TM gap above band 6 of a centred rectangular photonic crystal of round rods, with plane group cm

Light in the plane of an infinite crystal obeys −∇²E = (2πν)² εE, for the field perpendicular to the plane, where ν is 1 over the vacuum wavelength. The cell is spanned by perpendicular vectors of lengths 1 and 1.25, with the extra translation (1/2, 1/2). With centres in fractional coordinates, ε = 4 in a disc of radius 0.14 centred at (0, 0.55); ε = 4 in discs of radius 0.07 centred at (1/4, 1/4) and (1/4, 3/4); and ε = 1 elsewhere. Bound max ν₆(k) and min ν₇(k) over the Brillouin zone.

Bounds, including that on |k|, are rounded outwards (lower ones down, upper ones up). So are the percentages that bound gap/midgap, which come from the printed bounds on ν.

Wave vectors are listed in the reciprocal basis, so exp(2πi G·r) is periodic for integers G = (h, j) with h + j even, and |G|² = h² + 0.64j². The discs fill f = 2×π×0.14²/1.25 ≈ 0.09852 and 4×π×0.07²/1.25 ≈ 0.04926 of the cell. So ε has mean 1.443 and Fourier coefficients 3 × Σ f F S, where F = 2J₁(x)/x at x = 2π|G| × radius, and S is the mean of exp(−2πi G·r) over the centres. These are the first few, with each entry calculated from unrounded values:

G | G² | x | F | S | coefficient
(1, 1) | 1.64 | 1.13, 0.56 | 0.850, 0.961 | −0.951 + 0.309i, 0 | −0.239 + 0.078i
(0, 2) | 2.56 | 1.41, 0.70 | 0.772, 0.939 | 0.809 − 0.588i, −1 | 0.046 − 0.134i
(2, 0) | 4 | 1.76, 0.88 | 0.660, 0.906 | 1, −1 | 0.061
(2, 2) | 6.56 | 2.25, 1.13 | 0.486, 0.850 | 0.809 − 0.588i, 1 | 0.242 − 0.084i
(1, 3) | 6.76 | 2.29, 1.14 | 0.474, 0.845 | −0.588 + 0.809i, 0 | −0.082 + 0.113i
(3, 1) | 9.64 | 2.73, 1.37 | 0.316, 0.784 | −0.951 + 0.309i, 0 | −0.089 + 0.029i
(0, 4) | 10.24 | 2.81, 1.41 | 0.288, 0.772 | 0.309 − 0.951i, 1 | 0.140 − 0.081i

Write [g] for a function's matrix in the kept plane waves. Ritz's method, with [ε], gives upper bounds. By Cauchy–Schwarz, multiplication by a positive g is at least the operator that is [1/g]⁻¹ on those waves and 0 on the rest. Apply that to g = c − ε, with a constant c > 4. The omitted waves then decouple and see ε = c. So replacing [ε] by c − [1/g]⁻¹ gives lower bounds, so long as each omitted wave has |k + G|² ≥ cν².

Symmetry and time reversal leave 1/4 of the zone, a quadrilateral with corners Γ = (0, 0), (0, 1), (41/50, 0) and (9/50, 1). There |k| ≤ 0.820, so c = (least omitted |G| − 0.820)²/1.69², rounded down, serves up to ν = 1.69. Where a coarse search puts the edges:

waves | next G² | c | ν₆ at (0, 1) | ν₇ at (1/2, 1/2) | time
17 | 9.64 | 1.82 | ≤ 1.475, no lower bound | ≤ 1.495, no lower bound | 4 ms
41 | 23.04 | 5.54 | [1.300, 1.399] | [1.390, 1.443] | 14 ms
131 | 66.56 | 18.8 | [1.3722, 1.3794] | [1.4310, 1.4348] | 0.1 s
349 | 179.84 | 55.5 | [1.3770, 1.3784] | [1.43347, 1.43414] | 1.0 s

With 349 waves, the symmetry points and corners have:

k | vacuum ν² | ν₆ | ν₇
Γ | 0, 41/25 (×4), 64/25 (×2) | [1.318, 1.320] | [1.436, 1.437]
(1/2, 1/2) | 0.41 (×2), 1.69 (×2), 2.41 (×2), 3.69 (×2) | [1.352, 1.354] | [1.433, 1.435]
(0, 1) | 16/25 (×2), 1 (×2), 89/25 (×4) | [1.377, 1.379] | [1.520, 1.521]
(41/50, 0) | 0.67 (×3), 1.39, 3.23 (×2), 3.95 (×4) | [1.363, 1.365] | [1.544, 1.546]

The quadratic form is convex in k. So on a triangle, the top Ritz value in the centre's six lowest states is greatest at a corner, and bounds ν₆ from above. Five triangles give ν₆ ≤ 1.4567:

corners | its ν there
Γ, (0, 1), (9/50, 1) | 1.4002, 1.4274, 1.4567
Γ, (41/100, 0), (1/2, 1/2) | 1.3864, 1.3749, 1.4400
Γ, (1/2, 1/2), (9/100, 1/2) | 1.3733, 1.4509, 1.2873
(9/100, 1/2), (1/2, 1/2), (9/50, 1) | 1.3376, 1.3896, 1.4073
(41/100, 0), (41/50, 0), (1/2, 1/2) | 1.3430, 1.3925, 1.3967

For ν₇, take the lower-bound form, replace it by its tangent in k at the centre, and add a large penalty, of rank six, on its own six lowest states there. The least eigenvalue is then at most ν₇², and concave in k, so it's least at a corner. Five triangles give ν₇ ≥ 1.3112:

corners | its ν there
Γ, (0, 1), (9/100, 1/2) | 1.3377, 1.4379, 1.5633
Γ, (41/100, 0), (1/2, 1/2) | 1.3613, 1.4516, 1.3555
Γ, (1/2, 1/2), (9/50, 1) | 1.3112, 1.3498, 1.4493
(9/100, 1/2), (0, 1), (9/50, 1) | 1.5257, 1.4951, 1.5118
(41/100, 0), (41/50, 0), (1/2, 1/2) | 1.4839, 1.5179, 1.3559

Now bisect the worst cell repeatedly, each half keeping its parent's bound if that is better.

triangles | max ν₆ ≤ | min ν₇ ≥ | gap/midgap ≥ | time
2 + 2 | 1.6007 | 1.1549 | not proved | 0.5 s
5 + 5 | 1.4567 | 1.3112 | not proved | 1.7 s
20 + 20 | 1.3934 | 1.3997 | 0.4% | 7.2 s
80 + 80 | 1.3784 | 1.4325 | 3.8% | 29 s
80 + 240 | 1.3784 | 1.4329 | 3.8% | 77 s

So 1.3784 < ν < 1.4329 has no TM mode. Conversely ν₆ ≥ 1.3770 at (0, 1) and ν₇ ≤ 1.4337 at about (0.450, 0.418), which encloses both edges and limits the ratio to 4.1%. Before rounding, the cutoff's uncertainty in those two levels makes up nearly all of the enclosures' combined width. Those two Ritz states hold 78% and 23% of their electric energy where ε = 4.

TE modes fill this gap: band 5 runs from below 1.23 at Γ to above 1.435 at (0, 1).

With 143 waves and other sizes:

radius | max ν₆ | min ν₇
0.125, 0.055 | [1.466, 1.478] | [1.466, 1.473]
0.135, 0.065 | [1.400, 1.411] | [1.442, 1.449]
0.145, 0.075 | [1.341, 1.351] | [1.414, 1.421]
0.155, 0.085 | [1.290, 1.299] | [1.384, 1.390]

Raising ε anywhere lowers every frequency, so 1.411 < ν < 1.414 stays free of TM modes even if each radius errs independently by up to 0.005.